Bounds on the spin states of a dimer of σ-, π- and δ-bonded ions with seven electrons

The cluster has eight orbitals and seven electrons, with model parameters in eV:
- ion A: orbitals σ, π, π′ and δ at ε = 0, with σ raised by 1; U = 4, J = 0.8
- ion B: orbitals σ, π, π′ and δ at ε = −1, with σ raised by 1; U = 4, J = 0.8
Each atom has Σ εᵢnᵢ + U Σ nᵢ↑nᵢ↓, plus Kanamori's (U − 5J/2)nᵢnⱼ − 2J Sᵢ·Sⱼ + J(c†ᵢ↑c†ᵢ↓cⱼ↓cⱼ↑ + h.c.) for each pair of its orbitals. The hopping −t Σσ (c†ᵢσ cⱼσ + h.c.) has t = 0.8 for A(σ)–B(σ); t = 0.4 for A(π)–B(π) and A(π′)–B(π′); t = 0.1 for A(δ)–B(δ).

E(S) is this finite model's lowest energy with total spin S, measured from 11.4 eV, the rounded minimum without hopping. Which spin is lowest, and how much of the Hilbert space does a proof need?

Bounds are rounded outwards (lower ones down, upper ones up, after a tiny safety margin that can shift even round values). Unless stated otherwise, differences and percentages come from the printed numbers, and those marked ≤ are rounded up.

Write n(s) for an atom with n electrons and spin s. The atomic multiplets used below are
- A: 2(1) at 1.6; 3(3/2) at 4.8 and 5.8; 3(1/2) at 7.2 and 8.2; 4(2) at 10.6; 4(1) at 13.319, 13.8 and 15.881; 5(3/2) at 21.8; 5(1/2) at 24.2
- B: 2(1) at −0.4; 3(3/2) at 1.8 and 2.8; 3(1/2) at 4.2; 4(2) at 6.6; 4(1) at 9.319, 9.8 and 11.881; 5(3/2) at 16.8

Sort the states of spin S into classes by the multiplet on each atom. If a state's parts have lengths xₖ, then ⟨H⟩ ≥ Σ fₖxₖ² − 2Σ τₖₗxₖxₗ, where fₖ is class k's atomic energy and τₖₗ, for l < k, is the norm of the hopping between two classes. So this comparison matrix's lowest eigenvalue bounds E(S) from below. H also conserves the parity of the electron count in each of {A(σ), B(σ)}, {A(π), B(π)}, {A(π′), B(π′)} and {A(δ), B(δ)}, so each parity sector can have its own matrix, and E(S) is at least the least of their bounds. Numerically a lowest state lies in (odd, even, even, even) for S = 1/2 and 7/2. There the matrix has 92 classes for S = 1/2 and two classes for S = 7/2, of which the table lists the main ones.

class | A B | f | τ to earlier rows, S = 1/2 | τ to earlier rows, S = 7/2 | x² at the bound, S = 7/2 | true weight
1 | 3(3/2) 4(2) | 0 | – | – | 0.765 | 0.765
2 | 4(2) 3(3/2) | 1 | 0.200 to 1 | 0.800 to 1 | 0.235 | 0.235
3 | 3(3/2) 4(1) | 3.2 | 0.775 to 2 | no such state | – | –
4 | 3(3/2) 4(1) | 3.719 | 0.606 to 2 | no such state | – | –
5 | 4(1) 3(3/2) | 4.2 | 0.775 to 1, 0.200 to 3, 0.126 to 4 | no such state | – | –
6 | 4(1) 3(3/2) | 4.719 | 0.606 to 1, 0.126 to 3, 0.0292 to 4 | no such state | – | –
7 | 3(1/2) 4(1) | 5.6 | 0.800 to 5, 0.462 to 6 | no such state | – | –
8 | 3(1/2) 4(1) | 6.119 | 0.620 to 5, 0.0826 to 6 | no such state | – | –
9 | 3(3/2) 4(1) | 6.281 | 0.213 to 2, 0.0441 to 5, 0.0833 to 6 | no such state | – | –
10 | 4(1) 3(1/2) | 6.6 | 0.800 to 3, 0.462 to 4, 0.400 to 7, 0.190 to 8, 0.162 to 9 | no such state | – | –
11 | 2(1) 5(3/2) | 7 | 0.642 to 1, 0.133 to 3, 0.252 to 4, 0.489 to 7, 0.712 to 8, 0.0883 to 9 | no such state | – | –
12 | 4(1) 3(3/2) | 7.281 | 0.213 to 1, 0.0441 to 3, 0.0833 to 4, 0.162 to 7, 0.236 to 8, 0.237 to 9 | no such state | – | –
13 | 5(3/2) 2(1) | 10 | 0.642 to 2, 0.133 to 5, 0.252 to 6, 0.489 to 10, 0.0883 to 12 | no such state | – | –
14 | 5(1/2) 2(1) | 12.4 | 0.657 to 5, 0.712 to 6, 0.201 to 10, 0.250 to 12 | no such state | – | –

With their entries unrounded, the whole matrices' lowest eigenvalues are at least −0.3519 and −0.4434. Next, keep all states below a cut in f. Alone they give an upper bound. Keeping their coupling to the rest, whose own block is replaced by floors from its comparison matrix, gives a lower bound. For S = 7/2 the cuts keep 1, 8, 8, 8 and 8 of 8 states. The last row is a verified diagonalization, and the others took 63 s in all.

method | E(1/2) | E(3/2) | E(5/2) | E(7/2)
classes by charge alone | ≥ −1.855 | ≥ −1.556 | ≥ −1.101 | ≥ −0.444
classes by multiplet | ≥ −0.354 | ≥ −0.425 | ≥ −0.462 | ≥ −0.444
classes by multiplet and parity | ≥ −0.352 | ≥ −0.420 | ≥ −0.458 | ≥ −0.444
cut at 1 eV | [−0.352, 0.001] | [−0.420, 0.001] | [−0.458, 0.001] | [−0.444, 0.001]
cut at 3 eV | [−0.352, −0.038] | [−0.420, −0.140] | [−0.458, −0.281] | [−0.444, −0.443]
cut at 6 eV | [−0.352, −0.248] | [−0.400, −0.305] | [−0.415, −0.375] | [−0.444, −0.443]
cut at 10 eV | [−0.324, −0.314] | [−0.369, −0.358] | [−0.414, −0.406] | [−0.444, −0.443]
cut at 16 eV | [−0.322, −0.321] | [−0.368, −0.367] | [−0.414, −0.413] | [−0.444, −0.443]
all states | [−0.3215, −0.3214] | [−0.3675, −0.3674] | [−0.4133, −0.4132] | [−0.4434, −0.4433]

For S = 7/2 the multiplet bound in the sector shown is tight to 10⁻⁶ eV before rounding. The ground state is an octet, and the sextet is 30.0 to 30.2 meV higher. Given its upper bound, the rows down to the cut at 6 eV already exclude the other spins shown. Comparing the bounds by multiplet and parity with each other would wrongly favour S = 5/2. Successive intervals from S = 1/2 are in the ratio 1 : 1.00 : 0.65, where a Heisenberg coupling gives 1 : 5/3 : 7/3 and pure double exchange gives equal ones.

With every hopping scaled, the bound by multiplet and parity and a numerical eigenvector give these brackets.

factor | E(1/2) | E(3/2) | E(5/2) | E(7/2) | width/|E(7/2)|
0.25 | [−0.02046, −0.02034] | [−0.02441, −0.02419] | [−0.03061, −0.03035] | [−0.03852, −0.03851] | ≤0.03%
0.5 | [−0.0830, −0.0811] | [−0.0991, −0.0956] | [−0.1201, −0.1164] | [−0.14032, −0.14031] | ≤0.01%
1.5 | [−0.890, −0.711] | [−1.036, −0.784] | [−0.991, −0.819] | [−0.80001, −0.79999] | ≤0.01%
2 | [−1.869, −1.240] | [−2.029, −1.320] | [−1.696, −1.300] | [−1.17631, −1.17630] | ≤0.01%